Is there a gap in a qubit chain with the moves 001 ↔ 100 and 011 ↔ 110?

Each site of an infinite chain has the states |0⟩, |1⟩, and H = Σhᵢ, where hᵢ acts on 3 consecutive sites as 3P₁ + 2P₂ + P₃, with orthogonal projectors on
P₁: 2|001⟩ + |100⟩
P₂: 3|011⟩ − |110⟩
P₃: the span of |010⟩, |101⟩, |111⟩
Bound Δ, the infimum of the positive spectrum over all finite defects and domain walls between zero-energy states.

All bounds are rounded outwards (lower ones down, upper ones up). The percentage width comes from the printed bounds, as does the percentage after “at least”, which is rounded down.

The moves conserve the count N(1). Up to period 3, the repeating pattern on which no term acts is 0.

Upper bounds. H maps a finite defect in such patterns only to other shapes and positions of it, and any positive level among these is at least Δ (z is the Bloch phase per step, tried at ±1). A search of hundreds of defects for low levels gave this example:
- …000 1 000… only hops, in steps of 2. On it 5H = 20 + 6z + 6z⁻¹. At z = −1 this is 8/5.

On 4 sites, h₁+h₂ splits the strings on which it acts into connected classes:
0001 0100: [[12,6], [6,8]]/5, characteristic polynomial 5x² − 20x + 12, eigenvalues (10 − 2√10)/5, (10 + 2√10)/5
0010 1000: [[17,6], [6,3]]/5, characteristic polynomial 5x² − 20x + 3, eigenvalues (10 − √85)/5, (10 + √85)/5
0011 0110 1001 1100: [[21,−3,6,0], [−3,10,0,−3], [6,0,15,6], [0,−3,6,4]]/5, characteristic polynomial 25x⁴ − 250x³ + 769x² − 747x + 9, eigenvalues 0.0122, 2.08, 2.76, 5.15
0101 (and 2 more with this spectrum): 2
0111 1101 (and 1 more with this spectrum): [[14,−3], [−3,6]]/5, eigenvalues 1, 3

On 5 sites, h₁+h₂+h₃ has these classes:
00001 00100 10000: [[12,6,0], [6,20,6], [0,6,3]]/5, characteristic polynomial 25x³ − 175x² + 264x − 36, eigenvalues 0.151, 1.94, 4.91
00010 01000: [[17,6], [6,8]]/5, eigenvalues 1, 4
00011 00110 01001 01100 10010 11000: [[21,−3,6,0,0,0], [−3,22,0,−3,6,0], [6,0,20,6,0,0], [0,−3,6,13,0,−3], [0,6,0,0,20,6], [0,0,0,−3,6,4]]/5, eigenvalues 0.157, 1.77, 3.21, 3.62, …
00101 10001 10100: [[22,6,0], [6,15,6], [0,6,13]]/5, characteristic polynomial 25x³ − 250x² + 739x − 606, eigenvalues 1.36, 3.39, 5.25
00111 01101 10011 10110 11001 11100: [[26,−3,6,0,0,0], [−3,15,0,0,−3,0], [6,0,24,−3,6,0], [0,0,−3,15,0,−3], [0,−3,6,0,16,6], [0,0,0,−3,6,9]]/5, eigenvalues 0.767, 2.49, 3, 3.54, …
01010 (and 2 more with this spectrum): 3
01011 01110 11010 (and 1 more with this spectrum): [[19,−3,0], [−3,15,−3], [0,−3,11]]/5, characteristic polynomial (x − 3)(25x² − 150x + 191), eigenvalues (15 − √34)/5, 3, (15 + √34)/5
10111 11101: [[19,−3], [−3,11]]/5, eigenvalues 2, 4

A short certificate, checked exactly, is M = 0.18{h₂,h₃} + 0.82{h₃,h₄} + 0.24{h₁,h₃} + 0.76{h₂,h₄} + {h₁,h₄} + ΣᵢΣ_P aᵢ(P) g(P) Pᵢ ≥ 0, where h = Σg(P) P:
projector | g | a₁, a₂, a₃, a₄ | g − Σa
P₁ | 3 | 0.27, 0.8, −0.69, 1.31 | 1.31
P₂ | 2 | 0.8, 0.8, 0.7, −1.61 | 1.31
P₃ | 1 | 0.35, 0.4, 0.48, −1.54 | 1.31
The anticommutators have total weight 1 at each distance up to 3, as in H², and farther terms commute and have products ≥ 0. So the translates of M add up to at most H² − 1.31H, and Δ ≥ 1.31.

Lower bounds. Let εₘ be the least nonzero level of m consecutive terms with open ends. Terms more than 2 apart commute, so their products are ≥ 0, and ‖h‖ ≤ 3. Squaring the block and adding its translates, as Knabe did, then gives Δ ≥ (mεₘ − 2² × 3)/(m − 2), which no length below makes positive. More flexibly, a semidefinite program makes Σᵢⱼhᵢhⱼ/(m − |i − j|) − γΣhᵢ/m + Y⊗1 − 1⊗Y ≥ 0 on the block, where Y acts on the excited states of m − 1 terms, within each class of strings that they connect. Over all translates Y cancels and only distant products are missing, so H² ≥ γH and Δ ≥ γ.
m | largest matrix | εₘ ≥ | in the class of | unknowns in Y | γ | seconds
3 | 6 | 0.1511 | 00001 | 25 | 1.587 | 0.06
4 | 9 | 0.1660 | 000011 | 75 | 1.59999 | 0.08
5 | 18 | 0.1732 | 0000001 | – | not run | 0.02
6 | 36 | 0.1761 | 00000010 | – | not run | 0.03
7 | 60 | 0.1760 | 000000001 | – | not run | 0.06
8 | 100 | 0.1764 | 0000000010 | – | not run | 0.09
9 | 200 | 0.1764 | 00000000001 | – | not run | 0.2

What mattered at m = 4. Each version of that inequality is limited by a worst block state (uncertified), whose products at distance 0, 1, … add up to about the best γ, in units of its energy. With Y = 0 it has 37, 52, 7, 4% of its energy on successive terms, whereas Y forces equal shares.
version | % of its energy in the leading parts of h | products by distance | γ
Y = 0 | P₃: 56, P₁: 44 | 1.875, −1.627, −0.771, ≈0 | none
no products beyond distance 2 | P₃: 48, P₁: 40, P₂: 12 | 1.920, 0.738, −1.070 | 1.587
full | P₃: 62, P₁: 38 | 1.750, 0.750, −0.900, ≈0 | 1.59999

So 1.59999 ≤ Δ ≤ 8/5, a width of under 0.001% of the upper bound. The level ε₉ ≤ 0.1765, with 26, 62, 3, 8, <1, 1, ≈0, <1, ≈0% of its energy on successive terms, lies at least 88% below Δ: the ends put it inside the bulk gap.